Testing a 2-RDM bound against second-order perturbation theory: 4 electrons in 7 orbitals of ScH₂⁺

ScH₂⁺, bent to 120°. It lies in the yz plane. Bond lengths in Å: Sc–H2, Sc–H3 1.78. We keep 4 electrons in 7 delocalized RHF/def2-SVP orbitals, named by their main parts, and freeze the other 18. Filled in the mean field: 1 = σ(Sc–H2) + σ(Sc–H3), 2 = σ(Sc–H2) − σ(Sc–H3). Empty: 3 = sd(Sc), 4 = dxz(Sc), 5 = dxy(Sc), 6 = σ*(Sc–H2) − σ*(Sc–H3), 7 = σ*(Sc–H2) + σ*(Sc–H3).

H = Σ h_pq E_pq + ½ Σ (pq|rs)(E_pq E_rs − δ_qr E_ps), where E_pq = a_p†a_q + b_p†b_q, and a and b annihilate up and down electrons. Our bounds are for this finite model, defined by these rounded integrals, with h_pq = h_qp, (pq|rs) = (qp|rs) = (rs|pq) and all others zero. Repulsion integrals under 3 were replaced by their mean field. All energies are in millihartree.
h11 = −1588, h22 = −1589, h33 = −1304, h44 = −1435, h55 = −1463, h66 = −1380, h77 = −1165, h13 = 85, h17 = 46, h26 = −46, h37 = 159
(11|11) = 358, (11|22) = 367, (11|33) = 277, (11|44) = 312, (11|55) = 327, (11|66) = 340, (11|77) = 325, (22|22) = 382, (22|33) = 289, (22|44) = 336, (22|55) = 345, (22|66) = 364, (22|77) = 335, (33|33) = 366, (33|44) = 415, (33|55) = 419, (33|66) = 377, (33|77) = 318, (44|44) = 553, (44|55) = 511, (44|66) = 472, (44|77) = 369, (55|55) = 553, (55|66) = 475, (55|77) = 382, (66|66) = 485, (66|77) = 379, (77|77) = 346
(12|12) = 150, (13|13) = 14, (14|14) = 4, (15|15) = 9, (16|16) = 41, (17|17) = 60, (23|23) = 6, (24|24) = 7, (25|25) = 10, (26|26) = 70, (27|27) = 52, (34|34) = 20, (35|35) = 11, (36|36) = 10, (37|37) = 49, (45|45) = 21, (46|46) = 17, (47|47) = 9, (56|56) = 18, (57|57) = 8, (67|67) = 36
(11|13) = −31, (11|17) = −39, (11|26) = −10, (11|37) = −36, (22|13) = −34, (22|17) = −41, (22|37) = −42, (33|13) = −32, (33|17) = 41, (33|26) = 69, (33|37) = −79, (44|13) = −44, (44|17) = 55, (44|26) = 108, (44|37) = −107, (55|13) = −51, (55|17) = 60, (55|26) = 101, (55|37) = −115, (66|13) = −49, (66|17) = 29, (66|26) = 87, (66|37) = −94, (77|13) = −39, (77|26) = 27, (77|37) = −62
(12|16) = −65, (12|23) = −14, (12|27) = −75, (12|36) = 3, (12|45) = −11, (12|67) = 50, (13|17) = −3, (13|26) = −10, (13|37) = 21, (14|25) = −3, (14|47) = 3, (15|24) = −4, (15|46) = −4, (15|57) = 6, (16|23) = 4, (16|27) = 41, (16|36) = −6, (16|67) = −18, (17|26) = 52, (17|37) = −28, (23|27) = 6, (23|36) = 3, (23|45) = 3, (23|67) = −9, (24|46) = 9, (25|34) = −5, (25|47) = 3, (25|56) = 7, (26|37) = −41, (27|36) = −7, (27|67) = −30, (34|47) = −6, (34|56) = −8, (35|46) = −3, (36|45) = 4, (45|67) = −10, (46|57) = −3, (47|56) = 3

To see why a bound on the energy E of the lowest singlet is loose, we weaken the correlation. Let F = Σ ε_p n_p, where ε is the diagonal of the Fock matrix, and replace H by F + λ(H − F). Does the bound get the energy right to second order in λ, and which conditions make it do so? The variational 2-RDM (two-electron reduced density matrix) lower bound, or bootstrap, is a semidefinite program. Its unknowns are the one- and two-body moments (expectation values), and it minimizes ⟨H⟩ under conditions that the true state meets. The moments that it finds, the minimizer, need not be those of any state. They can be taken real, and averaged over spin rotations and the changes of orbitals' signs that leave H unchanged. We start with the sum rules ⟨N⟩ = 4, ⟨E_pq N⟩ = 4⟨E_pq⟩ and ⟨S²⟩ = 0, and with ⟨O†O⟩ ≥ 0 for every O that removes two electrons (the P condition), adds two (Q) or moves one (G). At each step we try further conditions, shortlist them by their results, and from that list keep the cheapest that gains at least half as much as the best, as λ → 0 when we aim at weak coupling and otherwise at λ = 1.

For orbital 1, say, α1 = a1†a1, β1 = b1†b1, α1′ = 1 − α1, n1 = E11, m1 = 2 − n1, S1 is its spin, and s1 and d1 project on single and double occupation. A configuration lists the number of electrons in each orbital. The upper bound comes from a trial state, here the lowest singlet eigenvector, at −4477.034. Its main configurations, with their weights rounded down, are 2200000 95.0%, 1100011 1.5%, 2000020 1.2%, 2100010 0.63%, 0200002 0.36%, 2000002 0.29%. Numbers are computed in floating point unless they are called proved. Proved bounds are rounded outwards. Unproved energies and gains can be off by 1 in their last digit, as we round them so that they add up. Working uses the printed numbers, an expectation value given without working uses the unrounded moments, and a 0 may be a small number rounded.

The ε_p = h_pp + Σ_i [2(pp|ii) − (pi|pi)], summed over filled i, are −646, −623, −192, −150, −138, −83 and 43. The mean-field determinant has ⟨H⟩ = −4446.
Second-order perturbation theory lowers the energy by λ² times the sum over excitations of a squared matrix element divided by the rise in F. That is 4(41² − 41·52 + 52²)/1229 ≈ 7.33 for 12→67, 70²/1080 ≈ 4.54 for 22→66, 60²/1378 ≈ 2.61 for 11→77, 52²/1332 ≈ 2.03 for 22→77, 41²/1126 ≈ 1.49 for 11→66, 4(10² − (−10)·4 + 4²)/994 ≈ 0.63 for 12→36, 14²/908 ≈ 0.22 for 11→33, 10²/970 ≈ 0.10 for 22→55 and 0.33 for the rest, which add up to 19.28.

At λ = 1, ½ and ¼, the lowest singlet's energy less the determinant's, divided by λ², is −31.034, −23.240 and −20.985. The gaps that P, Q and G leave, divided by λ², are 1.647, 0.625 and 0.524. Their limit as λ → 0 comes from another semidefinite program, for the first- and second-order changes in the moments, and is 0.475. It isn't zero, so P, Q and G get even the second-order energy wrong.

Step 1. We aim at weak coupling, and look at λ = ¼, with the lowest eigenvector there as the trial state. We show a few of the moments, rounded, in units of 10⁻⁶. We mostly pick ones that differ a lot from the trial state's, or that a test below depends on.
moment | meaning | trial state | minimizer
d5 | dxy(Sc) doubly occupied | 12 | 14
d7 | orbital 7 doubly occupied | 247 | 330
S1·S2 | spin correlation of orbital 1 and orbital 2 | −314 | −207
S2·S5 | spin correlation of orbital 2 and dxy(Sc) | 1 | 2
S2·S7 | spin correlation of orbital 2 and orbital 7 | 63 | 30
S6·S7 | spin correlation of orbital 6 and orbital 7 | −322 | −227
E71² | a pair from orbital 1 to orbital 7 | −23270 | −29380
Against the trial state, the minimizer changes the terms of H that move no electrons by +0.030. Among the others, it saves most on moving a pair from orbital 1 to orbital 7 (−0.092), then a pair from orbital 2 to orbital 6 (−0.078).
With K = n3 + n4 + n5 + n6 + n7 electrons excited, ⟨K(K − 1)⟩/⟨K⟩ would be 1 for double excitations alone. It is 1.00 in the trial state and 1.26 in the minimizer, whose excitations come in larger bunches.

To leading order, a double excitation's probability is the square of its amplitude, the moment that moves two electrons from given filled to given empty spin orbitals. So the sum of those squares, divided by half the number of excited electrons, should be at most 1 to that order. It is 0.993 in the trial state and 1.035 in the minimizer, which gets more amplitude than it pays for in excited electrons.

To find the numbered tests, we scan thousands of simple inequalities at the minimizer, and pick a few that it breaks, favouring short ones with a large estimated gain.

Erdahl's T2 condition is ⟨O†O + OO†⟩ ≥ 0 for any sum O of products of a creator followed by two annihilators. The three-body terms cancel.
(1) This tests the amplitude for moving two electrons from orbitals 1 and 6 to orbitals 2 and 7 with the T2 operators u = b7†a2a7 and v = b7†a1a6, writing (u,v) for ⟨u†v + vu†⟩.
(u,u) = ⟨α2α7β7′ + α2′α7′β7⟩ = ⟨½ n7 − d7 + ⅔ S2·S7⟩ = ½(959) − 330 + ⅔(30) = 169.5
(v,v) = ⟨α1α6β7′ + α1′α6′β7⟩ = ⟨½ n6 − ¼ m1n6 + ¼ m1n7 − ¼ n6n7 + ⅓ S1·S6 + ⅓ S1·S7 + ⅓ S6·S7⟩ = ½(1368) − ¼(894) + ¼(1290) − ¼(562) + ⅓(4) + ⅓(−22) + ⅓(−227) ≈ 561
(u,v) = ⟨a2†a7†a6a1⟩ = ⟨⅙ E21E76 − ⅙ E71E26⟩ = ⅙(−1269) − ⅙(800) ≈ −345
For O = 3u + 2v, (O,O) = 9(169.5) + 4(561) + 12(−345) = −370.5, which is impossible. The trial state gives 165.

(2) W = 2 S4·S5 − S2·S5 vanishes unless dxy(Sc) has an unpaired electron. If only orbital 4 has one too, W ≥ −3/2, and if only 2 has, W ≥ −¼. If both have, W is ¼ in the quartet and −¼ ± ½√7 in the doublets. So, rounding down, W ≥ −(13/8) s5.
⟨(13/8) s5 + 2 S4·S5 − S2·S5⟩ = (13/8)(2) + 2(−2) − 2 = −2.75, which is impossible. The trial state gives 0.3.

T1 is like T2, but for products of three annihilators. T2′ extends T2 by letting each of its two squares add its own single annihilators, on any of the same orbitals, to O. Braces limit O to some orbitals. Three sets in braces give the orbitals for each of O's three factors. Doublet or quartet limits O to that spin. We can ask that a few orbitals have a positive reduced density matrix, with only the electron numbers and spins that the other orbitals can complete. Its higher moments are new unknowns, shared with any other condition on those orbitals.
A condition's cost is its number of Lagrange multipliers: one for an equation or inequality, and r(r + 1)/2 for each spin block with r rows, which makes 3724 for P, Q and G.
Several candidates are chosen in advance, with each factor on all the filled or all the empty orbitals. They include two blocks of T2′ that we already expect, together, to get the second order right. To search for good orbitals for another condition, we estimate the gains of many choices at the λ that we look at, solve with up to three of the most promising, and list the best at that λ. Other candidates may just take the orbitals of a numbered test. In all we solve with 18 conditions, and list 12.
condition | cost | gap/λ² at 1 | at ½ | at ¼ | as λ → 0
T2 on {7}†{1,2}{6,7} | 46 | 1.647 | 0.532 | 0.399 | 0.348
density matrix of {2,4,5} | 91 | 1.645 | 0.618 | 0.515 | 0.464
T1 on {1,2}{1,2}{3,4,5,6,7} | 225 | 1.646 | 0.528 | 0.426 | 0.388
T2′ on {3,4,5,6,7}†{1,2}{1,2} | 610 | 1.600 | 0.361 | 0.159 | 0.022
quartet T1 | 630 | 1.647 | 0.625 | 0.524 | 0.475
T2 on {3,6,7}†{1,2}{3,6,7} | 837 | 1.451 | 0.319 | 0.178 | 0.117
T1 on {1,2,3,6,7} | 875 | 0.723 | 0.225 | 0.221 | 0.239
T2′ on {1,6,7}†{1,7}{2,6,7} | 981 | 1.254 | 0.317 | 0.240 | 0.235
T2 on {1,2}†{3,4,5,6,7}{3,4,5,6,7} | 1485 | 1.647 | 0.625 | 0.524 | 0.475
T2′ on {1,2}†{3,4,5,6,7}{3,4,5,6,7} | 2290 | 1.647 | 0.495 | 0.268 | 0.138
T2′ on {1,2}†{3,4,5,6,7}{3,4,5,6,7} plus T2′ on {3,4,5,6,7}†{1,2}{1,2} | 2900 | 1.600 | 0.361 | 0.157 | 0.000
T2 on {3,4,5,6,7}†{1,2}{3,4,5,6,7} | 6325 | 1.447 | 0.309 | 0.162 | 0.103
The cheapest that gets the second order right, to these digits, is T2′ on {1,2}†{3,4,5,6,7}{3,4,5,6,7} plus T2′ on {3,4,5,6,7}†{1,2}{1,2}. We keep T2′ on {3,4,5,6,7}†{1,2}{1,2}.

Step 2. We aim at full strength, and look at λ = 1. The unit is now 10⁻⁴.
moment | meaning | trial state | minimizer
d7 | orbital 7 doubly occupied | 69 | 108
m1m2 | holes in orbital 1 times holes in orbital 2 | 208 | 429
S1·S2 | spin correlation of orbital 1 and orbital 2 | −108 | −49
E71² | a pair from orbital 1 to orbital 7 | −1223 | −1521
E73n6 | an electron from sd(Sc) to orbital 7, times electrons in orbital 6 | −16 | 69
Against the trial state, the minimizer changes the terms of H that move no electrons by +3.77. Among the others, it saves most on moving a pair from orbital 1 to orbital 7 (−1.79), then a pair from orbital 2 to orbital 6 (−1.41), then an electron from sd(Sc) to orbital 7 (−0.92).
⟨K(K − 1)⟩/⟨K⟩ is 1.50, against 0.96 in the trial state.

(3) This tests the amplitude for moving an electron from sd(Sc) to orbital 7 with the T2 operators u = b7†a6a7 and v = b3†a6a7.
(u,u) = ⟨α6α7β7′ + α6′α7′β7⟩ = ⟨½ n7 − d7 + ⅔ S6·S7⟩ = ½(331) − 108 + ⅔(−89) ≈ −1.8, which is already impossible
(v,v) = ⟨β3′α6α7 + β3α6′α7′⟩ = ⟨½ n3 − ¼ n3n6 − ¼ n3n7 + ¼ n6n7 + ⅓ S3·S6 + ⅓ S3·S7 + ⅓ S6·S7⟩ = ½(130) − ¼(131) − ¼(59) + ¼(269) + ⅓(7) + ⅓(−2) + ⅓(−89) ≈ 57
(u,v) = ⟨b7†b3 − b7†b3α6 − b7†b3α7⟩ = ⟨½ E73 − ½ E73n7 − ⅓ E73n6 − ⅙ E63E76⟩ = ½(−13) − ½(25) − ⅓(69) − ⅙(−60) = −32
For O = 2u + v, (O,O) = 4(−1.8) + 57 + 4(−32) ≈ −78, which is impossible. The trial state gives 15.3. Mixing in 78/93.3 ≈ 84% of the trial state would repair it, so alone it can close at most that much of the gap.

We solve with 9 conditions, and list 7.
condition | cost | gap/λ² at 1 | at ½ | at ¼ | as λ → 0
(3) alone | 1 | 1.543 | 0.361 | 0.159 | 0.022
T1 on {1,2}{1,2}{3,4,5,6,7} | 225 | 1.600 | 0.358 | 0.159 | 0.022
density matrices of {1,3,7}, {1,6,7}, {2,6,7} and {3,6,7} | 364 | 1.165 | 0.237 | 0.090 | 0.010
T2 on {2,6,7} | 423 | 1.522 | 0.346 | 0.152 | 0.022
T1 on {2,6,7}{1,2,3,7}{1,3,6,7} | 796 | 0.720 | 0.169 | 0.092 | 0.014
T1 on {1,2}{3,4,5,6,7}{3,4,5,6,7} | 1485 | 1.544 | 0.336 | 0.148 | 0.021
T2′ on {1,2}†{3,4,5,6,7}{3,4,5,6,7} | 2290 | 1.600 | 0.361 | 0.157 | 0.000
The cheapest that gets the second order right, to these digits, is T2′ on {1,2}†{3,4,5,6,7}{3,4,5,6,7}. We keep T1 on {2,6,7}{1,2,3,7}{1,3,6,7}.

Step 3. We aim at full strength, and look at λ = 1.
moment | meaning | trial state | minimizer
m2 | holes in orbital 2 | 584 | 625
n3 | electrons in sd(Sc) | 55 | 81
m1m2 | holes in orbital 1 times holes in orbital 2 | 208 | 288
E62² | a pair from orbital 2 to orbital 6 | −2206 | −2300
E71² | a pair from orbital 1 to orbital 7 | −1223 | −1338
Against the trial state, the minimizer changes the terms of H that move no electrons by +2.19. Among the others, it saves most on moving a pair from orbital 1 to orbital 7 (−0.69), then a pair from orbital 2 to orbital 6 (−0.66), then an electron from orbital 1 to orbital 7 (−0.44).
⟨K(K − 1)⟩/⟨K⟩ is 1.13, against 0.96 in the trial state.

We solve with 10 conditions, and list 6.
condition | cost | gap/λ² at 1 | at ½ | at ¼ | as λ → 0
T2 on {1,2}†{1,2}{3,4,5,6,7} | 1030 | 0.720 | 0.169 | 0.090 | 0.012
T1 on {1,2}{3,4,5,6,7}{3,4,5,6,7} | 1485 | 0.720 | 0.169 | 0.092 | 0.014
doublet T1 on {1,2,3,4}{1,2,3,6,7}{2,3,4,6,7} | 2346 | 0.682 | 0.167 | 0.092 | 0.014
T2 on {1,2,6,7} | 2380 | 0.575 | 0.128 | 0.077 | 0.008
T1 on {2,3,6,7}{1,2,3,5,6}{1,3,5,6,7} | 2556 | 0.559 | 0.148 | 0.083 | 0.013
T2 on {3,4,5,6,7}†{1,2}{3,4,5,6,7} | 6325 | 0.712 | 0.156 | 0.077 | 0.009
The tightest as λ → 0 is T2 on {1,2,6,7}, but at λ = 1 it is T1 on {2,3,6,7}{1,2,3,5,6}{1,3,5,6,7}. We keep T2 on {1,2,6,7}.

Step 4. We aim at full strength, and look at λ = 1.
moment | meaning | trial state | minimizer
m2 | holes in orbital 2 | 584 | 615
n3 | electrons in sd(Sc) | 55 | 77
m1m2 | holes in orbital 1 times holes in orbital 2 | 208 | 262
E71 | an electron from orbital 1 to orbital 7 | 243 | 249
E71² | a pair from orbital 1 to orbital 7 | −1223 | −1280
Against the trial state, the minimizer changes the terms of H that move no electrons by +1.67. Among the others, it saves most on moving a pair from orbital 1 to orbital 7 (−0.34), then an electron from orbital 1 to orbital 7 (−0.29), then a pair from orbital 2 to orbital 6 (−0.27).

We solve with 7 conditions, and list 5.
condition | cost | gap/λ² at 1 | at ½ | at ¼ | as λ → 0
T1 on {1,2}{1,2}{3,4,5,6,7} | 225 | 0.575 | 0.128 | 0.077 | 0.008
density matrices of {1,2,6,7} and {2,3,6,7} | 1014 | 0.292 | 0.040 | 0.012 | 0.001
T2 on {1,2}†{1,2}{3,4,5,6,7} | 1030 | 0.575 | 0.128 | 0.077 | 0.008
T1 on {1,2,3,5,6,7} | 2695 | 0.471 | 0.116 | 0.071 | 0.008
T2 on {2,3,6,7}†{1,2,3,7}{1,2,3,6,7} | 5476 | 0.351 | 0.051 | 0.021 | 0.005
We keep the density matrices of {1,2,6,7} and {2,3,6,7}.

At λ = 1 the gap is now 0.292, and the error in the second-order energy has gone from 0.475 to 0.001. Leaving out each addition in turn would lose 0.000, 0.013, 0.000 and 0.283 at λ = 1. For comparison, P, Q and G would leave 0.366 with all of T1 at a cost of 6958, or 0.029 with all of T2′ at a cost of 74781.

For the conditions that we kept, the Lagrange multipliers write H as a constant plus terms with nonnegative expectation values (a sum-of-squares certificate, too long to print). Rounding them and the trial state, checking in exact arithmetic and rounding the result outwards proves −4477.327 ≤ E ≤ −4477.034.
Evaluating the certificate in the trial state shows where the remaining gap is, rounded so as to add up: 0.052 in P, 0.041 in Q, 0.133 in G, 0.036 in T1 on {2,6,7}{1,2,3,7}{1,3,6,7} and 0.030 in the density matrices of {1,2,6,7} and {2,3,6,7}. The other conditions have under 0.001 each.